A one-dimensional cluster A₄B with contact forces

The real line holds four bosons A of mass 4 and one particle B of mass 3. H = Σpᵢ²/2mᵢ + Σgᵢⱼδ(xᵢ − xⱼ) over ten pairs (ħ = 1), where g(AA) = −1 and g(AB) = −2. Is A₄B stable, and where is the bottom E of its spectrum?

Decimal bounds, including those on the margin of stability, are rounded outwards (lower ones down, upper ones up). Percentages come from the printed bounds.

A pair of reduced mass μ has the cusp exp(−κ|x|), with κ = −μg: κ(AA) = 1 × 2 = 2 and κ(AB) = 2 × 12/7 = 24/7. So A₂ is bound at −½ × 2 × 1 = −1 and AB is bound at −½ × 24/7 × 2 = −24/7.

Hall–Post: the internal kinetic energy is the sum of the pairs' relative ones with weights (mᵢ + mⱼ)/19, and each weight divides that pair's energy. That gives E ≥ −6 × 1/(8/19) − 4 × (24/7)/(7/19) = −10089/196 ≥ −51.4745.

Barta: E is at least the least Hψ/ψ of any positive ψ. The product ψ of the ten cusps cancels every δ, and decays in each gap at the rate a = Σκ of the pairs spanning it. With vᵢ = −∂ᵢ ln ψ/mᵢ, the three orderings up to reflection have
ordering | a | v | Hψ/ψ = −Σ½mv² | probability
AAAAB | 66/7, 104/7, 114/7, 96/7 | −33/14, −19/14, −5/14, 9/14, 32/7 | −1089/98 − 361/98 − 25/98 − 81/98 − 1536/49 = −2314/49 | 143/465
AAABA | 66/7, 104/7, 114/7, 66/7 | −33/14, −19/14, −5/14, 16/7, 33/14 | −1089/98 − 361/98 − 25/98 − 384/49 − 1089/98 = −34 | 208/465
AABAA | 66/7, 104/7, 104/7, 66/7 | −33/14, −19/14, 0, 19/14, 33/14 | −1089/98 − 361/98 − 361/98 − 1089/98 = −1450/49 | 38/155
The least value, in AAAAB, proves E ≥ −2314/49 ≥ −47.2245. The probabilities go as 1/Πa, halved for AABAA with no separate mirror image, and averaging gives E ≤ −8026/217 ≤ −36.9861.

The v need not be a gradient. Squaring ∂ᵢ + mᵢvᵢ proves E ≥ −max Σ½mv² whenever the separation speeds of two neighbours, before and after their exchange, add up to at least −2g: 2 for AA and 4 for AB. The optimum rounds to this, with v reversed and negated in mirror images.
ordering | v | Σ½mv²
AAAAB | −2.24, −1.24, −0.24, 0.76, 3.93 | 37.54815
AAABA | −2.42, −1.42, −0.42, 1.97, 2.8 | 37.59975
AABAA | −2.61, −1.61, 0, 1.61, 2.61 | 37.6168
In AAABA, for instance, AA has 2 × 1 = 2, AB has 2.39 + 1.61 = 4 with AABAA and BA has 0.83 + 3.17 = 4 with AAAAB. Hence E ≥ −37.6168.

For an upper bound, let the rate in a gap depend freely on the two groups that it separates: a = 10 for A–A₃B, 12.4 for B–A₄, 15.4 for A₂–A₂B and 16.2 for AB–A₃.
ordering | probability | v | Σ½mv² | contacts Σga
AAAAB | 0.3458 | −2.5, −1.35, −0.2, 0.95, 62/15 | 43.66 | −10 − 15.4 − 16.2 − 24.8 = −66.4
AAABA | 0.4287 | −2.5, −1.35, −0.2, 31/15, 2.5 | 35.13 | −10 − 15.4 − 32.4 − 20 = −77.8
AABAA | 0.2255 | −2.5, −1.35, 0, 1.35, 2.5 | 32.29 | −10 − 30.8 − 30.8 − 10 = −81.6
The unrounded entries give E ≤ −37.2768, and sums of 3, 8 and 24 such functions, with identical particles told apart and then symmetrized, give −37.3470, −37.3712 and −37.3857 (10 s).

Against E ≤ −37.3857, relative gaps are 38% for Hall–Post, 26% for Barta and 0.53% for the unrounded v, whose bound is −37.5833 (50 ms). Uncertified, the optimum's multipliers (and the trial state) give probability 0.408 (0.421) to AAABA, 0.386 (0.360) to AAAAB and 0.206 (0.219) to AABAA, while ⟨δ⟩ is 4.85 (4.92) for AA and 5.76 (5.66) for AB.

The same bound on the fragments gives thresholds of at least −21.2524 for A + A₃B, at least −11.1963 for A₂ + A₂B, −10 for B + A₄ and −52/7 for AB + A₃. So A₄B is stable, by at least 16.1333, or about 43% of |E|.